Ground-state bootstrap of two coupled Kerr oscillators with one-photon driving

Bosonic modes a and b have, with no cut-off on the number of quanta,
  H = a†²a² + 2a†a + 0.5(a† + a) + 2b†²b² − 2b†b − 0.5(b† + b) − 0.5a†b†ab.
Bound its lowest eigenvalue E₀ on both sides.

Bounds, including derived ones, are rounded outwards (lower ones down, upper ones up). Widths and growth factors come from the printed numbers, and keep two significant digits.

Means are taken in a ground state, averaged over complex conjugation, so they are real. The equations of motion are
  [a, H] = 2a†a² − 0.5b†ab + 2a + 0.5
  [b, H] = −0.5a†ab + 4b†b² − 2b − 0.5
Stationarity, ⟨[O, H]⟩ = 0, gives
  O = a: 2⟨a†a²⟩ − 0.5⟨b†ab⟩ + 2⟨a⟩ + 0.5 = 0
  O = b: −0.5⟨a†ab⟩ + 4⟨b†b²⟩ − 2⟨b⟩ − 0.5 = 0
  O = a²: 4⟨a†a³⟩ − ⟨b†a²b⟩ + 6⟨a²⟩ + ⟨a⟩ = 0
  O = a†b: −2.5⟨a†b†a²⟩ + 4.5⟨b†²ab⟩ − 4⟨b†a⟩ − 0.5⟨a⟩ − 0.5⟨b⟩ = 0
  O = ab: 1.5⟨a†a²b⟩ + 3.5⟨b†ab²⟩ − 0.5⟨ab⟩ − 0.5⟨a⟩ + 0.5⟨b⟩ = 0
No operator lowers the ground energy, so ⟨O†[H, O]⟩ ≥ 0:
  O = a: −2⟨a†²a²⟩ + 0.5⟨a†b†ab⟩ − 2⟨a†a⟩ − 0.5⟨a⟩ ≥ 0
  O = a†: 2⟨a†²a²⟩ − 0.5⟨a†b†ab⟩ + 6⟨a†a⟩ − 0.5⟨b†b⟩ + 0.5⟨a⟩ + 2 ≥ 0
  O = b: 0.5⟨a†b†ab⟩ − 4⟨b†²b²⟩ + 2⟨b†b⟩ + 0.5⟨b⟩ ≥ 0
  O = b†: −0.5⟨a†b†ab⟩ + 4⟨b†²b²⟩ − 0.5⟨a†a⟩ + 6⟨b†b⟩ − 0.5⟨b⟩ − 2 ≥ 0
  O = a†a: −0.5⟨a⟩ ≥ 0
  O = a†b: 2.5⟨a†²b†a²b⟩ − 4.5⟨a†b†²ab²⟩ + 9⟨a†b†ab⟩ − 4.5⟨b†²b²⟩ + 0.5⟨a†ab⟩ + 0.5⟨b†ab⟩ + 4⟨b†b⟩ + 0.5⟨b⟩ ≥ 0

For a short certificate, H equals −2.66 + v†Gv, where the positive pivots of G's Gaussian elimination show that it is a sum of squares:
  v = (b†b, a†a, b, a, b†, a†, 1), G = [2, −0.25, 0.334, 0.034, −0.334, −0.034, −2.12; −0.25, 1, −0.034, −0.258, 0.034, 0.258, 0.137; 0.334, −0.034, 0.1487, −0.006, 0, −0.0028, −0.461; 0.034, −0.258, −0.006, 0.6478, 0.0028, 0, 0.216; −0.334, 0.034, 0, 0.0028, 0.0913, 0.006, 0.295; −0.034, 0.258, −0.0028, 0, 0.006, 0.0782, 0.026; −2.12, 0.137, −0.461, 0.216, 0.295, 0.026, 2.4905], pivots ≈ 2.0, 0.97, 0.093, 0.58, 0.0016, 0.0033, 0.031
So E₀ ≥ −2.66.

By themselves, squares O†O with O above degree 2 add nothing, since their leading terms can't cancel. They count in the rows that impose both ⟨O†O⟩ ≥ 0 and ⟨O†[H, O]⟩ ≥ 0. The table has the least and greatest ⟨H⟩ that the constraints allow, for all O up to a degree, from exactly checked semidefinite duals. The width between them is relative to 1.09, the best upper bound's gain over the best coherent state, whose energy is about −1.404.

constraints | free moments | lower | upper | width | seconds
squares only | 37 | −2.4989 | none | — | 0.04
both, degree 2 | 51 | −2.4978 | −1.117 | 1.3 | 0.2
both, degree 3 | 120 | −2.49389204 | −2.49389124 | 7.3×10⁻⁷ | 2

A trial state with 30 oscillator states a mode gives E₀ ≤ −2.49389201. With constraints left out at degree 3, each bound's distance from the opposite end of the best interval, [−2.49389204, −2.49389201], grows by the factor in brackets:

restriction | lower | upper
O above degree 2 only annihilates | −2.49454 (×22000) | −2.438 (×70000)
O above degree 2 has at most one creation operator | −2.49449 (×20000) | −2.472 (×27000)
no O above degree 2 mixes modes | −2.493913 (×700) | −2.4913 (×3200)
⟨O†[H, O]⟩ ≥ 0 only to degree 2, stationarity kept | −2.49405 (×5300) | −2.479 (×19000)
⟨O†O⟩ only to degree 2 | −2.49451 (×21000) | −2.422 (×90000)

With ⟨H⟩ at most the trial state's energy, the constraints bound other means, beside uncertified values.

mean of | certified at degree 3 | an optimum with squares only
a†a | [0.10043, 0.10044] | 0.10
b†b | [1.05468, 1.05469] | 1.08
a†²a² | [0.003944, 0.003946] | 0.0040
a† + a | [−0.62847, −0.62846] | −0.63
a†² + a² | [0.12321, 0.12322] | 0.12
a†b + b†a | [−0.35994, −0.35993] | −0.37
a†b† + ab | [−0.40903, −0.40902] | −0.41
a†b†ab | [0.10924, 0.10925] | 0.11

The best coherent state, rounded to a = −0.3 and b = 0.8, gives E₀ ≤ −1.401. On the Fock states |0, 0⟩, |0, 1⟩, |0, 2⟩, |1, 1⟩, |1, 2⟩,
  H = [0, −0.5, 0, 0, 0; −0.5, −2, −0.5√2, 0.5, 0; 0, −0.5√2, 0, 0, 0.5; 0, 0.5, 0, −0.5, −0.5√2; 0, 0, 0.5, −0.5√2, 1],
and the vector (0.2, 1, 0.31, −0.29, −0.1) gives E₀ ≤ −2.465. The ratio ⟨a†²a²⟩/⟨a†a⟩² is in [0.3909, 0.3913], so the number distribution is narrower than Poisson's. The variance of a + a† is in [0.9290, 0.9292], below the vacuum's 1. The covariance of a†a and b†b is positive, in [0.003306, 0.003329].